A lower bound worked in full for AsH₃⁺ with As–H1 at 3 Å, (3e, 3o)

The model geometry is C3v, with these bond lengths in Å: each As–H 1.50. Angle: H1–As–H2 113°. From there As–H1 is set to 3 Å, the pieces moving rigidly. H is the Coulomb Hamiltonian of 3 electrons in the 3 natural orbitals of a ²A′ CASSCF/def2-SVP solution, with 16 inner orbitals (11 a′, 5 a″) kept full.

Orbitals (Cs labels; main atomic weights):
1 (a′): on As; As 4s 51%, As 4p 46%
2 (a′): H1 1s
3 (a′): As 4p

With E_pq = Σ_σ a†_pσ a_qσ, and leaving out the constant energy of the nuclei and inner orbitals, H = Σ h_pq E_pq + ½ Σ (pq|rs)(E_pq E_rs − δ_qr E_ps). The integrals below, rounded to whole millihartrees (mEh), define this finite model, whose lower bounds say nothing about the continuum. Those not related to them by permutation symmetry are zero.
h₁₁ = −1449, h₂₂ = −1067, h₃₃ = −1167, h₁₂ = 2, h₁₃ = −34, h₂₃ = 48
(11|11) = 489, (22|22) = 603, (33|33) = 475, (11|22) = 209, (11|33) = 451, (22|33) = 212
(12|12) = 8, (13|13) = 101, (23|23) = 18
(11|12) = 25, (11|13) = 6, (11|23) = −33, (12|13) = −16, (12|22) = −35, (12|23) = −9, (12|33) = 21, (13|22) = 24, (13|23) = 10, (13|33) = 6, (22|23) = 67, (23|33) = −36

Enclose its lowest doublet energy E by a trial state and a certificate short enough to check.

Energy bounds are rounded outwards (lower ones down, upper ones up), and floors on eigenvalues and the certificate's constant are rounded down. Gaps come from the printed energies.

The determinant Φ with occupations |210⟩ has E₀ = 2h₁₁ + h₂₂ + (11|11) + 2(11|22) − (12|12) = −3066. These orthogonal functions have its spin:
E₃₁²Φ/2, with coupling to Φ (13|13) = 101, lies −2h₁₁ + 2h₃₃ − (11|11) + (33|33) − 2(11|22) + 2(22|33) + (12|12) − (23|23) = 546 above it
E₂₁E₃₁Φ, with coupling to Φ (12|13) = −16, lies −2h₁₁ + h₂₂ + h₃₃ − (11|11) + (22|22) − 2(11|22) + 2(22|33) + (12|12) − (23|23) = 774 above it
E₂₁E₃₂Φ, with squared norm 2 and coupling to Φ −h₁₃ − (11|13) + 2(12|23) − (13|22) = −14
E₃₁E₃₂Φ, with coupling to Φ (13|23) = 10
On Φ and these, H − E₀ has the lower triangle [0; 101, 546; −16, 79, 774; −14, 13, 34, 407; 10, −34, 9, −37, 559]. The coefficients 1, −0.19, 0.04, 0.03, −0.03 give E ≤ −3066 − 20.8916/1.0404 ≤ −3086.08. Full CI, which is numerically exact, gives E ≤ −3086.351, so the correlation energy E₀ − E is 20.351 mEh.

On 3 electrons, H is a sum over pairs of K = (h + h′)/2 + v, where h and h′ act on the pair's two electrons and v is their repulsion. A doublet has on average 1.5 singlet and 1.5 triplet pairs. Each costs at least K's lowest eigenvalue for its spin (the D condition). The normalized pair 11 has 2×(−1449)/2 + 489 = −960.0, and 12 has (−1449 − 1067)/2 + 209 ± 8. Here are K's blocks, as rounded lower triangles, each with a floor on its eigenvalues that was proved by exact elimination.
Singlet 11, 12, 13, 22, 23, 33: [−960.0; 36.8, −1041.0; −15.6, −25.0, −756.0; 8.0, −48.1, −12.7, −464.0; −22.6, −2.0, 32.0, 128.7, −887.0; 101.0, 14.1, −15.6, 18.0, −17.0, −692.0] ≥ −1064.0
Triplet 12, 13, 23: [−1057.0; 7.0, −958.0; −16.0, 12.0, −923.0] ≥ −1059.6
So E ≥ −1.5×1064.0 − 1.5×1059.6 = −3185.4, a gap of 487% of the correlation energy.

Holes give the Q condition. The full shell has the Fock elements F₁₁ = −1449 + 489 + 2×209 − 8 + 2×451 − 101 = 251, F₂₂ = −1067 + 603 + 2×209 − 8 + 2×212 − 18 = 352, F₃₃ = −1167 + 475 + 2×451 − 101 + 2×212 − 18 = 515, F₁₂ = 24, F₁₃ = 35 and F₂₃ = 29, and the energy tr(h + F) = −2565. Its 3 holes have −F for h and the same repulsion, and form 1.5 singlet and 1.5 triplet pairs.
Singlet 11, 12, 13, 22, 23, 33: [238.0; 18.4, −84.5; −16.3, −63.5, 169.0; 8.0, −66.5, −12.7, 251.0; −22.6, −2.5, 19.0, 74.2, −203.5; 101.0, 14.1, −16.3, 18.0, −71.4, −40.0] ≥ −244.3
Triplet 12, 13, 23: [−100.5; −31.5, −33.0; −15.5, −1.0, −239.5] ≥ −241.4
So E ≥ −2565 − 1.5×244.3 − 1.5×241.4 ≥ −3293.6, a gap of 1018%.

Subtracting squares first does better. Let γ_pq = ⟨E_pq⟩ and Γ_pq,rs = Σ_στ ⟨a†_pσ a†_qτ a_sτ a_rσ⟩ = Γ_qp,sr = Γ_rs,pq in a real state, so that ⟨H⟩ = Σ h_pq γ_pq + ½ Σ (pr|qs) Γ_pq,rs. ‖B‖² is ⟨B†B⟩ summed over any spin components, P†_pq = a†_p↑a†_q↓ + a†_q↑a†_p↓ (one term if p = q), and σ_pq = a†_p σ a_q with Pauli's matrices.
s₁ = ‖P†₁₁ + 0.19P†₁₂ + 0.19P†₃₃ − 0.06P†₂₃‖² = 1.1155 − 1.0361γ₁₁ − 0.0397γ₂₂ − 0.0397γ₃₃ − 0.38γ₁₂ + 0.0228γ₁₃ + 0.0228γ₂₃ + 0.5Γ₁₁,₁₁ + 0.0361Γ₁₂,₁₂ + 0.0361Γ₁₂,₂₁ + 0.0036Γ₂₃,₂₃ + 0.0036Γ₂₃,₃₂ + 0.01805Γ₃₃,₃₃ + 0.38Γ₁₁,₁₂ − 0.12Γ₁₁,₂₃ + 0.19Γ₁₁,₃₃ − 0.0228Γ₁₂,₂₃ − 0.0228Γ₁₂,₃₂ + 0.0722Γ₁₂,₃₃ − 0.0228Γ₂₃,₃₃
s₂ = ‖P†₁₃ − 0.54P†₁₁ − 0.42P†₂₂ − 0.12P†₃₃‖² = 2.4824 − 1.2916γ₁₁ − 0.1764γ₂₂ − 1.0144γ₃₃ + 1.32γ₁₃ + 0.1458Γ₁₁,₁₁ + Γ₁₃,₁₃ + Γ₁₃,₃₁ + 0.0882Γ₂₂,₂₂ + 0.0072Γ₃₃,₃₃ − 1.08Γ₁₁,₁₃ + 0.2268Γ₁₁,₂₂ + 0.0648Γ₁₁,₃₃ − 0.84Γ₁₃,₂₂ − 0.24Γ₁₃,₃₃ + 0.0504Γ₂₂,₃₃
s₃ = ‖P†₁₃ − 0.21P†₁₂‖² = 2.0882 − 1.0441γ₁₁ − 0.0441γ₂₂ − γ₃₃ + 0.42γ₂₃ + 0.0441Γ₁₂,₁₂ + 0.0441Γ₁₂,₂₁ + Γ₁₃,₁₃ + Γ₁₃,₃₁ − 0.42Γ₁₂,₁₃ − 0.42Γ₁₂,₃₁
s₄ = ‖P†₂₂ − 0.17P†₁₂‖² = 1.0578 − 0.0289γ₁₁ − 1.0289γ₂₂ + 0.34γ₁₂ + 0.0289Γ₁₂,₁₂ + 0.0289Γ₁₂,₂₁ + 0.5Γ₂₂,₂₂ − 0.34Γ₁₂,₂₂
s₅ = ‖σ₁₃ − 0.19σ₃₁ + 0.06σ₂₂ + 0.04σ₂₁‖² = 0.1131γ₁₁ + 0.0108γ₂₂ + 3γ₃₃ + 0.0144γ₁₂ − 0.0032Γ₁₂,₁₂ − 0.0016Γ₁₂,₂₁ − 2.0722Γ₁₃,₁₃ − 1.0361Γ₁₃,₃₁ − 0.0108Γ₂₂,₂₂ − 0.24Γ₁₁,₂₃ + 1.14Γ₁₁,₃₃ + 0.0304Γ₁₂,₁₃ − 0.0144Γ₁₂,₂₂ − 0.1944Γ₁₂,₂₃ + 0.0152Γ₁₂,₃₁ − 0.0972Γ₁₂,₃₂

In ⟨H⟩ − 109.7s₁ − 40s₂ − 60.4s₃ − 166.7s₄ − 46s₅, these coefficients change:
constant: −1.1155×109.7 − 2.4824×40 − 2.0882×60.4 − 1.0578×166.7 ≥ −524.13
γ₁₁: −1449 + 1.0361×109.7 + 1.2916×40 + 1.0441×60.4 + 0.0289×166.7 − 0.1131×46 ≈ −1221
γ₂₂: −1067 + 0.0397×109.7 + 0.1764×40 + 0.0441×60.4 + 1.0289×166.7 − 0.0108×46 ≈ −881.9
γ₃₃: −1167 + 0.0397×109.7 + 1.0144×40 + 60.4 − 3×46 ≈ −1199.67
γ₁₂: 4 + 0.38×109.7 − 0.34×166.7 − 0.0144×46 ≈ −11.65
γ₁₃: −68 − 0.0228×109.7 − 1.32×40 ≈ −123.3
γ₂₃: 96 − 0.0228×109.7 − 0.42×60.4 ≈ 68.13
Γ₁₁,₁₁: 244.5 − 0.5×109.7 − 0.1458×40 ≈ 183.82
Γ₁₂,₁₂: 209 − 0.0361×109.7 − 0.0441×60.4 − 0.0289×166.7 + 0.0032×46 ≈ 197.71
Γ₁₂,₂₁: 8 − 0.0361×109.7 − 0.0441×60.4 − 0.0289×166.7 + 0.0016×46 ≈ −3.37
Γ₁₃,₁₃: 451 − 40 − 60.4 + 2.0722×46 ≈ 445.92
Γ₁₃,₃₁: 101 − 40 − 60.4 + 1.0361×46 ≈ 48.26
Γ₂₂,₂₂: 301.5 − 0.0882×40 − 0.5×166.7 + 0.0108×46 ≈ 215.12
Γ₂₃,₂₃: 212 − 0.0036×109.7 ≈ 211.61
Γ₂₃,₃₂: 18 − 0.0036×109.7 ≈ 17.61
Γ₃₃,₃₃: 237.5 − 0.01805×109.7 − 0.0072×40 ≈ 235.23
Γ₁₁,₁₂: 50 − 0.38×109.7 ≈ 8.31
Γ₁₁,₁₃: 12 + 1.08×40 = 55.2
Γ₁₁,₂₂: 8 − 0.2268×40 ≈ −1.07
Γ₁₁,₂₃: −32 + 0.12×109.7 + 0.24×46 ≈ −7.8
Γ₁₁,₃₃: 101 − 0.19×109.7 − 0.0648×40 − 1.14×46 ≈ 25.13
Γ₁₂,₁₃: −66 + 0.42×60.4 − 0.0304×46 ≈ −42.03
Γ₁₂,₂₂: −70 + 0.34×166.7 + 0.0144×46 ≈ −12.66
Γ₁₂,₂₃: −18 + 0.0228×109.7 + 0.1944×46 ≈ −6.56
Γ₁₂,₃₁: −32 + 0.42×60.4 − 0.0152×46 ≈ −7.33
Γ₁₂,₃₂: 48 + 0.0228×109.7 + 0.0972×46 ≈ 54.97
Γ₁₂,₃₃: 20 − 0.0722×109.7 ≈ 12.08
Γ₁₃,₂₂: −18 + 0.84×40 = 15.6
Γ₁₃,₃₃: 12 + 0.24×40 = 21.6
Γ₂₂,₃₃: 18 − 0.0504×40 ≈ 15.98
Γ₂₃,₃₃: −72 + 0.0228×109.7 ≈ −69.5
Sharing each, unrounded, among its equal moments gives new integrals, and a new K.
Singlet 11, 12, 13, 22, 23, 33: [−853.36; 1.76, −857.11; −4.56, −7.65, −716.15; −1.07, −13.07, 11.03, −451.67; −5.51, −6.62, 28.09, 118.84, −811.58; 25.13, 8.54, −28.32, 15.98, −25.06, −729.21] ≥ −858.39
Triplet 12, 13, 23: [−850.38; −0.32, −812.67; 0.06, 8.09, −846.79] ≥ −850.40
So E ≥ −524.13 − 1.5×858.39 − 1.5×850.40 ≥ −3087.32, a gap of 4.8%, and with the short trial state −3087.32 ≤ E ≤ −3086.08.

What each square buys, with the weights optimized afresh each time:
square | E ≥ with those up to it | E ≥ with all but it
s₁ | −3117.0 | −3097.4
s₂ | −3098.5 | −3098.8
s₃ | −3096.7 | −3098.0
s₄ | −3089.5 | −3096.7
s₅ | −3087.3 | −3089.5

A semidefinite program over all squares of aa, a†a† and a†a (DQG) certifies −3086.522 (a gap of 0.84%, in 0.01 s). Adding T1 and T2′, the sums of two squares of cubic operators whose three-electron terms cancel, gives −3086.352 (exact but for rounding).